Ground-state conditions on ⟨X⟩ for the mixed-field Ising antiferromagnet on the bond-decorated hyperoctagon lattice, g = 2, h = 1

Spins 1/2 with Pauli matrices X, Y, Z sit on the infinite hyperoctagon lattice with an extra site on every bond. Its 3D cell has ten sites (A1 to A4, B1 to B6), and B5(0,1,0) is B5 shifted by (0,1,0) cells. Each cell's twelve bonds are equivalent, with J = 1: A1–B1, A1–B5(0,1,0), A1–B6, A2–B1, A2–B2, A2–B3, A3–B2, A3–B4, A3–B5, A4–B3, A4–B4(−1,0,0), A4–B6(0,0,1).
H = Σ J ZᵢZⱼ − h Σ Xᵢ − g Σ Zᵢ counts each bond once, with g = 2 and h = 1. Bound x(A), the mean of ⟨X⟩ over the A sites, from both sides, for every periodic state that has the least energy per site, e.

Bounds and ranges are rounded outwards (lower ends down, upper ends up). Widths and percentages come from the printed numbers.

Let z be the mean of ⟨ZZ⟩ over the bonds, x(A), x(B) those of ⟨X⟩ over each letter's sites and m(A), m(B) those of ⟨Z⟩ over each letter's sites. Then e = 1.2 z − 0.4 x(A) − 0.6 x(B) − 0.8 m(A) − 1.2 m(B). A ground state is stationary, ⟨[H, O]⟩ = 0 for any local O. It is also stable, ⟨P†[H, P]⟩ ≥ 0, as no local operator P can lower its energy (Bratteli–Kishimoto–Robinson). Both conditions are linear in the state, so they survive averaging over symmetries.

Call A1 site 0 and its neighbours B1, B6, B5(0,1,0) sites 1 to 3. Then
  [H, Z₀]/2i = Y₀
  [H, Y₀]/2i = 2X₀ − Z₀ − X₀Z₁ − X₀Z₂ − X₀Z₃
For P = aZ₀ + ibY₀, stability reads a²(x(A)) + 2ab(1) + b²(2m(A) + x(A) − 3z) ≥ 0 for all real a and b. In particular a = ±b gives 2x(A) + 2m(A) − 3z + 2 ≥ 0 and 2x(A) + 2m(A) − 3z − 2 ≥ 0.
Stationarity of Y₀Z₁, with equivalent strings merged, is
  −x(A) + 2⟨X₀Z₁⟩ + ⟨Y₀Y₁⟩ − z − 2⟨X₀Z₁Z₂⟩ = 0.

Any state bounds e from above. These repeat a unit along the given cell vectors, perhaps with commuting or disjoint gates on top, so that interval arithmetic can evaluate them on the infinite lattice.
optimized unit | repeated by | e ≤
ten unentangled spins | (1,0,0) (0,1,0) (0,0,1) | −1.8529
ten spins with 12 commuting gates exp(−iθSᶻSᶻ), one a bond, in local axes | (1,0,0) (0,1,0) (0,0,1) | −1.8623
one 10-site cluster | (1,0,0) (0,1,0) (0,0,1) | −1.8604
one 13-site and one 7-site cluster joined by four 4-site and one 3-site gate | (1,1,0) (1,0,1) (0,1,1) | −1.8637

The matrix ⟨P†Q⟩ over any list of operators is positive semidefinite in every state. A ground state averaged over symmetries keeps its energy, so entries can be equated under translations and 24 point operations, and many vanish or coincide by spin symmetries and time reversal. Optimizing over the remaining entries, or moments, is a semidefinite program, whose dual certificate is verified in interval arithmetic. Lists are centred on A1 and B1, with 1 included, and reach is the sum of an operator's sites' distances from the centre, in bonds. This positivity uses X, Y, Z to reach 5 (93+81); H's own bond strings to reach 7 (18+18); other Pauli strings on bonds to reach 3 (48+48); products of spins two steps apart to reach 2 (54+45). Stability uses X, Y, Z to reach 3 (39+33); bond strings to reach 1 (27+18). The equations come from those short products O of two listed operators whose commutator needs no new moment. Each row minimizes and maximizes x(A), and also e where no trial energy is assumed.
row | constraints | moments | equations | x(A) | width, of the possible 2 | e | seconds for x(A)
1 | positivity, and e at most the unentangled state's | 1416 | 0 | 0.638 to 0.899 | 13% | ≥ −1.8639 | 7
2 | positivity, and e at most the best trial state's | 1416 | 0 | 0.773 to 0.799 | 1.3% | ≥ −1.8639 | 7
3 | positivity and stationarity, with no trial state | 1416 | 99 | −0.751 to 0.805 | 78% | −1.8639 to 3.3144 | 5
4 | row 3, and stability for P on one site | 1416 | 99 | 0.712 to 0.788 | 3.8% | −1.8639 to −1.8082 | 6
5 | row 3, and stability for sums of one-site operators | 1416 | 99 | 0.761 to 0.787 | 1.3% | −1.8639 to −1.8471 | 8
6 | row 5, with bond strings in those sums | 1495 | 136 | 0.786 to 0.787 | 0.050% | −1.8639 to −1.8637 | 11
7 | row 6 without stationarity | 1495 | 0 | 0.785 to 0.787 | 0.10% | −1.8639 to −1.8633 | 10
8 | row 6, and e at most the best trial state's | 1495 | 136 | 0.786 to 0.787 | 0.050% | ≥ −1.8639 | 13
9 | row 8 with longer lists | 3560 | 486 | 0.786 to 0.787 | 0.050% | ≥ −1.8639 | 85

Row 9 takes H's own bond strings to reach 9 (30+26); other Pauli strings on bonds to reach 5 (96+80); three-spin products to reach 2 (81+27) for positivity and X, Y, Z to reach 4 (57+57); bond strings to reach 3 (54+54) for stability. The trial energy alone (row 2) leaves a window of 0.026, stability and stationarity alone (row 6) leave 0.001, and together (row 8) they leave 0.001.

The rows' certificates aren't printed. Row 1 gives the best lower bound on e, and a trial state the best upper one. So −1.8639 ≤ e ≤ −1.8637. Diagonalizing 10 sites with periods (1,0,0) (0,1,0) (0,0,1) gives an uncertified −1.8638.
The result is 0.786 ≤ x(A) ≤ 0.787, from row 6. The unentangled state has 0.754, which is ruled out, and the best trial state has 0.786. Row 8 also bounds other symmetry-averaged means:
mean | proved range
z | −0.588 to −0.587
x(B) | 0.331 to 0.333
m(A) | −0.597 to −0.595
ZZ on A1–A2 (2 steps apart) | 0.370 to 0.372
ZZ on A1–B2 (3 steps apart) | −0.559 to −0.558
ZZ on A1–A3 (4 steps apart) | 0.354 to 0.359

At other fields, row 6 needs no trial state to give:
h | x(A) | e | width of e's range, relative to its lower end
0.25 | 0.244 to 0.245 | −1.6172 to −1.6171 | 0.0062%
0.5 | 0.463 to 0.464 | −1.6678 to −1.6677 | 0.0060%
0.75 | 0.645 to 0.646 | −1.7504 to −1.7503 | 0.0057%
1.25 | 0.882 to 0.884 | −2.0066 to −2.0064 | 0.010%
1.5 | 0.934 to 0.936 | −2.1754 to −2.1751 | 0.014%
2 | 0.956 to 0.957 | −2.5670 to −2.5668 | 0.0078%